Is there a complete gap above band 1 of a rectangular lattice with plane group p2mm?

An atom in the infinite continuum has H = −∇² + V with

V = −0.3 cos y − 0.3 cos x − 0.2 cos x cos y.

The coordinates are the phases bᵢ·r of the cell's reciprocal basis, so ∇² = ∂x² + 0.5∂y², with energies in units of ħ²b₁²/2m. Reciprocal vectors G = (h, j) have integer entries, and |G|² = h² + 0.5j². Bound Δ = min E₂(k) − max E₁(k), over the whole Brillouin zone of the primitive cell.

Bounds are rounded outwards (lower ones down, upper ones up), and squared distances are rounded up. Percentages and bounds on Δ come from the printed numbers, unless marked “before rounding” or “by slope”.

Term by term, V ≥ v = −(0.3×1 + 0.3×1 + 0.2×1) = −0.8. Treated as separate oscillators (uncertified), the wells give Δ ≈ 0.71.

well at (in units of π) | per primitive cell | V | curvatures κ | quanta √(2κ) | lowest level
(0, 0) | 1 | −0.800 | 0.250, 0.500 | 0.707, 1.00 | 0.054

Symmetry and time reversal leave 1/4 of the zone, a quadrilateral with corners Γ = (0, 0), Y = (0, 1/2), X = (1/2, 0) and S = (1/2, 1/2), where |k|² ≤ 3/8. Plane waves up to a cutoff give upper bounds. On the rest H(k) ≥ d(G) = (|G| − |k|max)² − 0.8. If every d exceeds 0.6, subtracting Σ V|G⟩⟨G|V/(d − 0.6) over them (Schur) gives a lower matrix, whose levels below 0.6 are lower bounds at every k. Where a coarse search puts the edges, the two matrices give:

G² up to | waves | least d | E₁ at S | E₂ at Y
2 | 11 | (√3 − 0.612)² − 0.8 ≈ 0.5 | ≤ −0.009, no lower bound | ≤ 0.223, no lower bound
5.5 | 27 | (√6 − 0.612)² − 0.8 ≈ 2.6 | [−0.0294, −0.0282] | [0.21782, 0.21794]
11 | 51 | (√12 − 0.612)² − 0.8 ≈ 7.3 | [−0.028906, −0.028905] | [0.217892, 0.217893]

With 51 waves, the symmetry points and corners show that Δ ≤ 0.218 + 0.029 = 0.247:

k | levels for V = 0 | E₁ | E₂
Γ | 0, 1/2 (×2) | [−0.158, −0.157] | [0.433, 0.434]
Y | 1/8 (×2) | [−0.131, −0.130] | [0.217, 0.218]
X | 1/4 (×2) | [−0.051, −0.050] | [0.341, 0.342]
S | 3/8 (×4) | [−0.029, −0.028] | [0.368, 0.369]

In between, use that H(k) − |k|² is affine in k. Cut the domain into six cells and freeze the lowest state of each centre. Its energy is at least E₁ and convex in k, so the corners prove E₁ ≤ 0.025:

corners | top Ritz value there
Γ, Y, (1/4, 1/4) | −0.132, −0.090, −0.091
Γ, (1/4, 0), (1/4, 1/4) | −0.146, −0.108, −0.089
(1/4, 0), X, (1/4, 1/4) | −0.104, 0.000, −0.085
(1/4, 1/4), Y, (1/4, 1/2) | −0.080, −0.115, −0.079
(1/4, 1/4), (1/4, 1/2), S | −0.076, −0.076, 0.025
(1/4, 1/4), X, S | −0.060, −0.010, 0.025

For E₂, cut the domain afresh, and in each cell add to the lower matrix a large multiple of the projector on the centre's lowest state. That has rank one, so the least eigenvalue μ is still at most E₂. For any point c, μ − |k − c|² is concave in k, so its least value at the corners bounds the whole cell. With rounded entries this gives E₂ ≥ 0.206:

corners | μ there | c | squared distance to c | least difference
Γ, (0, 1/4), (1/4, 1/4) | 0.425, 0.287, 0.337 | (0.02, 0.25) | 0.032, 0.001, 0.053 | 0.284
Γ, X, S | 0.424, 0.294, 0.284 | (0.38, 0.27) | 0.181, 0.051, 0.041 | 0.243
(0, 1/4), Y, (1/8, 3/8) | 0.280, 0.206, 0.250 | Y | 0.032, 0, 0.024 | 0.206
(0, 1/4), (1/8, 3/8), (1/4, 1/4) | 0.288, 0.246, 0.340 | (1/8, 3/8) | 0.024, 0, 0.024 | 0.246
(1/4, 1/4), Y, (1/4, 1/2) | 0.324, 0.212, 0.266 | (0.02, 0.5) | 0.085, 0.001, 0.053 | 0.211
(1/4, 1/4), (1/4, 1/2), S | 0.322, 0.266, 0.336 | (1/4, 1/2) | 0.032, 0, 0.063 | 0.266

Conversely, E₁ ≥ −0.028906 at S and E₂ ≤ 0.217893 at Y, so Δ ≤ 0.246799. The slack is the distance to that, as a share of its size. Now bisect the worst cell repeatedly, each half keeping its parent's bound if that is better. Here the corner values and distances aren't rounded. For comparison, the last column uses only that √(E + 0.8) has slope at most 1 in k, with at least as many cells.

cells | max E₁ ≤ | min E₂ ≥ | Δ ≥ | slack | time | Δ ≥, by slope
2 + 2 | 0.096 | 0.168 | 0.072 | 71% | 10 ms | −0.978
6 + 6 | 0.025 | 0.206 | 0.181 | 27% | 48 ms | −0.402
24 + 24 | −0.0264 | 0.2178 | 0.2442 | 1.1% | 0.2 s | −0.044
100 + 24 | −0.028905 | 0.217870 | 0.246775 | 0.0097% | 0.5 s | 0.151

So 0.246775 ≤ Δ ≤ 0.246799, and the gap is complete. Before rounding, the cutoff's uncertainty in the two levels behind the upper bound makes up under 1% of this interval. Discarding the cells whose bounds rule them out puts the maximum within 0.0028 of S and the minimum within 0.016 of Y, up to symmetry, so the gap is indirect. The oscillator estimate is about 2.9 times the gap.

The same proof at other depths gives:

V scaled by | max E₁ | min E₂ | Δ
0.25 | [0.283, 0.284] | [0.159, 0.160] | [−0.125, −0.123]
0.5 | [0.185, 0.186] | [0.187, 0.188] | [0.001, 0.003]
0.75 | [0.081, 0.083] | [0.207, 0.208] | [0.124, 0.127]
1 | [−0.028906, −0.028905] | [0.217870, 0.217893] | [0.246775, 0.246799]

The gap opens between 0.25 and 0.5 times this depth.